Borromean windows of AABC and its parts, in Morse wells

Particles move in the three-dimensional continuum at zero total momentum, with H = Σkᵢpᵢ² + gΣxᵢⱼ v(rᵢⱼ), p = −i∇ and v(r) = 2 exp(−2r) − exp(−r). Here k = ħ²/2m is 1/3 for A, 1/3 for B and 1 for C, and x is 1 for AA, 1 for AB, 1.7 for AC and 2 for BC. Like particles are bosons. For AAB, AAC, ABC and AABC, numbered as written, bound the critical g above which H has negative spectrum. Which can be bound while none of their parts is?

Bounds are rounded outwards (lower ones down, upper ones up), which can only narrow a proved window. The table's ratios come from the printed bounds, and are also rounded outwards.

Counting nodes at zero energy shows that p² + gv first binds at g₀ ∈ [2.3818, 2.3819]. So a pair binds at g₀(kᵢ + kⱼ)/x, which is in [1.587, 1.588] for AA, [1.587, 1.588] for AB, [1.868, 1.869] for AC and [1.587, 1.588] for BC.
If the kinetic energy T is at least Σaᵢⱼpᵢⱼ², with each pᵢⱼ conjugate to rᵢⱼ, then H ≥ 0 for g ≤ g₀ min(a/x). The naive shares (kᵢ + kⱼ)/(number of bodies − 1) drop each pair's overall motion, and Hall and Post's (kᵢ + kⱼ)(mᵢ + mⱼ)/Σm do not. Better still, take a simplex with squared edges Dᵢⱼ, put (Dⱼₗ − Dᵢₗ)/2Dᵢⱼ of each spectator's pₗ into pᵢⱼ, match T whenever pᵢ = −pⱼ and the rest vanish, and tune D until a is nearly proportional to x. Shares and their equations are exact rationals, used unrounded, and decimals of a/x are rounded down. In the other direction, a trial state has negative energy above g = ⟨T⟩/⟨−Σxv⟩.

AAB. For AA and AB, the naive a/x = (1/3, 1/3) gives 0.793, and Hall and Post's (4/9, 4/9) gives 1.058. Edges D₁₂ = 1 and D₁₃ = 1 give p₁₂ = (p₁ − p₂)/2 and p₁₃ = (p₁ − p₃)/2. Matching needs
a₁₂ + (1/2) a₁₃ = 2/3
(1/4) a₁₂ + (5/4) a₁₃ = 2/3
so T = (4/9) p₁₂² + (4/9) (p₁₃² + p₂₃²). Now a/x ≥ (4/9, 4/9), and nothing binds up to 1.058.

AAC. For AA and AC, the naive a/x = (1/3, 0.3921) gives 0.793, and Hall and Post's (4/7, 0.4481) gives 1.067. Edges D₁₂ = 13 and D₁₃ = 20 give p₁₂ = (p₁ − p₂)/2 and p₁₃ = (p₁ − p₃)/2 + (7/40)p₂. Matching needs
a₁₂ + 0.2113 a₁₃ ≈ 0.6667
(1/4) a₁₂ + 1.4556 a₁₃ ≈ 1.333
so T ≈ 0.4910 p₁₂² + 0.8317 (p₁₃² + p₂₃²). Now a/x ≥ (0.4909, 0.4892), and nothing binds up to 1.165.

ABC. For AB, AC and BC, the naive a/x = (1/3, 0.3921, 1/3) gives 0.793, and Hall and Post's (4/7, 0.4481, 8/21) gives 0.907. Edges D₁₂ = 36, D₁₃ = 53 and D₂₃ = 50 give p₁₂ = (p₁ − p₂)/2 − (1/24)p₃, p₁₃ = (p₁ − p₃)/2 + (7/53)p₂ and p₂₃ = (p₂ − p₃)/2 + (17/100)p₁. Matching needs
a₁₂ + 0.1354 a₁₃ + 0.1089 a₂₃ ≈ 0.6667
0.2934 a₁₂ + a₁₃ + 0.4489 a₂₃ ≈ 1.333
0.2101 a₁₂ + 0.3995 a₁₃ + a₂₃ ≈ 1.333
so T ≈ 0.4600 p₁₂² + 0.7838 p₁₃² + 0.9236 p₂₃². Now a/x ≥ (0.4599, 0.4610, 0.4617), and nothing binds up to 1.095.

AABC. For AA, AB, AC and BC, the naive a/x = (2/9, 2/9, 0.2614, 2/9) gives 0.529, and Hall and Post's (2/5, 2/5, 0.3137, 4/15) gives 0.635. Edges D₁₂ = 53, D₁₃ = 52, D₁₄ = 77 and D₃₄ = 74 give p₁₂ = (p₁ − p₂)/2, p₁₃ = (p₁ − p₃)/2 − (1/104)p₂ − (3/104)p₄, p₁₄ = (p₁ − p₄)/2 + (12/77)p₂ + (1/7)p₃ and p₃₄ = (p₃ − p₄)/2 + (25/148)(p₁ + p₂). Matching needs
a₁₂ + 0.5194 a₁₃ + 0.2369 a₁₄ ≈ 0.6667
(1/4) a₁₂ + 1.2405 a₁₃ + 0.1277 a₁₄ + 0.1096 a₃₄ ≈ 0.6667
(1/4) a₁₂ + 0.2800 a₁₃ + 1.4301 a₁₄ + 0.4475 a₃₄ ≈ 1.333
0.4440 a₁₃ + (81/98) a₁₄ + a₃₄ ≈ 1.333
so T ≈ 0.3484 p₁₂² + 0.3454 (p₁₃² + p₂₃²) + 0.5862 (p₁₄² + p₂₄²) + 0.6955 p₃₄². Now a/x ≥ (0.3484, 0.3454, 0.3448, 0.3477), and nothing binds up to 0.821.

Sums of correlated Gaussians (their number and time in brackets) give upper bounds. The last column is the critical g relative to the g at which one of the cluster's pairs first binds, so it is at most 1.
cluster | critical g ≥ | ≤, small basis | ≤, large basis | ratio
AAB | 1.058 | 1.274 (8, 0.2 s) | 1.263 (32, 3.1 s) | [0.666, 0.796]
AAC | 1.165 | 1.405 (8, 0.3 s) | 1.392 (32, 3.0 s) | [0.733, 0.878]
ABC | 1.095 | 1.329 (8, 0.2 s) | 1.311 (32, 1.3 s) | [0.689, 0.827]
AABC | 0.821 | 1.054 (10, 0.6 s) | 1.044 (48, 13 s) | [0.517, 0.658]
AAB is bound with no bound part for 1.263 < g ≤ 1.587. AAC is bound with no bound part for 1.392 < g ≤ 1.587. ABC is bound with no bound part for 1.311 < g ≤ 1.587. AABC is bound with no bound part for 1.044 < g ≤ 1.058.